Weighted clusters for the spin-1 Heisenberg model on an eight-coordinated trigonal net, J = (1, 1)

Spins 1 sit on an infinite eight-coordinated trigonal net. Its 3D cell has three sites (A1 to A3), and A2(0,1,0) is A2 shifted by (0,1,0) cells. Each cell's twelve bonds form two symmetry classes:
class 1, J₁ = 1: A1–A2(0,1,0), A1–A2(1,−1,−1), A1–A3(1,0,0), A1–A3(−1,1,−1), A2–A3(−1,0,−1), A2–A3(0,1,1) (making sheets)
class 2, J₂ = 1: A1–A2, A1–A2(1,0,−1), A1–A3, A1–A3(0,1,−1), A2–A3(−1,0,0), A2–A3(0,1,0) (making a connected net)
H = Σ J Sᵢ·Sⱼ counts each bond once, with ħ = 1. Bound the ground-state energy per site, e.

Bounds are rounded outwards (lower ones down, upper ones up), and a tiny safety margin can shift even round values. Unless stated otherwise, gaps and percentages come from the printed numbers.

Let c₁, c₂ be the means of ⟨S·S⟩ over each class. Then e = 2c₁ + 2c₂. Adding angular momenta shows 4c₁ + 4c₂ ≥ −9 on an eight-arm star. Multiplying by 0.5 gives e ≥ −4.5000.

Any state bounds e from above. These repeat a unit along the given cell vectors, perhaps with commuting or disjoint gates on top, so that interval arithmetic can evaluate them on the infinite lattice.
optimized unit | repeated by | e ≤
21 unentangled spins | (1,2,1) (1,0,2) (1,−1,−1) | −2.1368
15 spins with 60 commuting gates exp(−iθSᶻSᶻ), one a bond, in local axes | (1,1,0) (1,0,2) (1,−1,−1) | −2.4059
two 10-site and one 1-site cluster | (1,2,1) (1,0,2) (1,−1,−1) | −2.2459
two 10-site and one 1-site cluster joined by six 3-site and one 2-site gate | (1,2,1) (1,0,2) (1,−1,−1) | −2.3057

For Anderson's cluster bound, spread one cell's total couplings, 6 for c₁ and 6 for c₂, over the matching terms in a cluster, to make an operator W. Averaged over its symmetry copies, ⟨W⟩ = 3e in the ground state, so e ≥ λ/3 for its lowest eigenvalue λ. The weights can be tuned, and other terms added with weights that cancel over equivalent places, since neither changes that average. These are five of 38 clusters tried with tuned weights, each the best trade-off of bound and simplicity in its size range, except IV, picked as a weaker contrast:
I, a class-1 bond with one of its 13 neighbours and two further sites: A1, A2(0,1,0), A3(−1,1,−1), A1(−1,0,0), A2(0,1,−1)
II, A1 with five of its eight neighbours: A1, A3, A2, A3(0,1,−1), A2(1,−1,−1), A3(1,0,0)
III, A1 with seven of its eight neighbours: A1, A3, A2, A3(0,1,−1), A2(1,−1,−1), A3(1,0,0), A2(0,1,0), A3(−1,1,−1)
IV, a class-2 bond with six of its 14 neighbours: A1, A2, A1(0,−1,0), A2(0,1,0), A1(−1,1,1), A2(1,−1,−1), A3(1,0,0), A3(0,1,1)
V, a square with six of its 22 neighbours: A1, A2, A1(0,−1,0), A2(1,−1,−1), A3(1,0,0), A3(−1,0,−1), A3, A3(0,0,−1), A2(0,−1,0), A2(1,0,−1)

The table has certified lower bounds on e, with the number of free weights in brackets. The gap is from a row's best bound to the best trial state's energy, relative to that energy's magnitude, 2.4059.
cluster | sites | bonds by class | equal weights | tuned weights | added pair terms | added four-site terms | gap | seconds
I | 5 | 3+2 | −4.3334 | −4.1377 (1) | −4.0602 (2) | none free | 69% | 0.2
II | 6 | 3+3 | −4.0001 | −3.9074 (4) | −3.8175 (12) | −3.8175 (18) | 59% | 0.1
III | 8 | 6+3 | −4.0001 | −3.7824 (7) | −3.7085 (34) | −3.7085 (139) | 54% | 3
IV | 8 | 8+3 | −4.7157 | −4.6385 (4) | −4.6349 (8) | none free | 93% | 0.8
V | 10 | 6+8 | −3.8944 | −3.5899 (5) | −3.2399 (24) | not run | 35% | 33
On V, tuned weights close 20% of the gap from −3.8944 and added pair terms 24%. The 6 sites of II beat the 8 of IV by 0.8174.

Number the sites of V from 1 to 10. Each row's terms share its weight evenly.
for | terms | equal weight | mean in a ground state of that W | tuned weight
c₁ | 1–4, 2–3 | 2 | 0.268 | 2.6
c₁ | 1–5, 3–6 | 2 | −0.777 | 2
c₁ | 2–6, 4–5 | 2 | −1.568 | 1.4
c₂ | 1–2, 3–4 | 1.5 | −1.235 | 1.9
c₂ | 1–7, 3–8 | 1.5 | −1.097 | 1.7
c₂ | 1–10, 3–9 | 1.5 | −1.097 | 1.7
c₂ | 7–9, 8–10 | 1.5 | −1.591 | 0.7
Equal weights let c₁ be −1.568 on 2–6 but 0.268 on the equivalent 1–4. Tuning gives these two terms the weights 0.70 and 1.3, and both means become −0.715 in a mixture of the tuned W's lowest states. For total Sᶻ = 0, 1, 2, 3, 4, W's lowest levels are −10.7730, −10.7730, −10.7730, −10.6562, −10.4402, and no other sector goes below the least of them. With these rounded weights, interval Cholesky factorization proves W ≥ −10.7731, so e ≥ −3.5911. The table's −3.5899 comes from a separate certificate, with the weights tuned to seven decimals.

That optimum still tells apart operators that the lattice makes equivalent. Added terms equalize the sets (a), (b) and (c) in turn, each the best of up to four tried, using six of the 19 further free weights.
set | added terms | mean just before its turn | weight
(a) | S·S on 1–3 | 0.149 | −0.275
(a) | S·S on 2–9, 4–10 | 0.087 | 0.658
(a) | S·S on 5–7, 6–8 | 0.806 | 0.308
(a) | S·S on 7–8 | −0.742 | −0.691
(b) | S·S on 1–8, 3–7 | 0.011 | −1.045
(b) | S·S on 2–7, 4–8 | 0.581 | 1.045
(c) | S·S on 1–6, 3–5 | 0.462 | −0.048
(c) | S·S on 2–8, 4–7 | 0.191 | −0.548
(c) | S·S on 5–10, 6–9 | 0.726 | 0.596
The seven earlier weights are now 2.37, 2.427, 1.203, 2.06, 2.117, 1.569, 0.254. With this rounding, W ≥ −9.8382, so e ≥ −3.2794, a gain of 0.3117. With unrounded weights, the three steps bring 45%, 37% and 18% of the gain. The table's −3.2399 comes from a separate certificate, with all 24 free weights tuned to seven decimals.

The best lower bound is the table's entry for V with added pair terms, whose certificate isn't printed. So −3.2399 ≤ e ≤ −2.4059, which is 0.2691 to 1.1031 below the unentangled state's −2.1368.
uncertified mean | optimum of cluster V | best trial state | difference × coefficient in e
c₁ | −0.7123 | −0.4469 | 0.5308
c₂ | −0.9076 | −0.7561 | 0.3030
The last column adds up to 0.8338, which differs from cluster V's gap of 0.8340 owing to rounding.

Retuning cluster III, without added terms, at other values of J₂ gives these bounds, beside its uncertified means:
J₂ | e ≥ | c₁ | c₂
0.25 | −2.0146 | −0.75 | −1.02
0.5 | −2.5650 | −0.70 | −1.16
0.75 | −3.1623 | −0.66 | −1.22
1.25 | −4.4151 | −0.61 | −1.27
1.5 | −5.0559 | −0.60 | −1.29
2 | −6.3523 | −0.57 | −1.30
Used as a trial state at another J₂, the original ground state has energy e + (2c₂)(J₂ − 1), which can't be below that row's bound. Since e ≤ −2.4059, J₂ = 2 gives c₂ ≥ (−6.3523 + 2.4059)/2 ≥ −1.974 and J₂ = 0.25 gives c₂ ≤ (−2.0146 + 2.4059)/(−1.5) ≤ −0.260.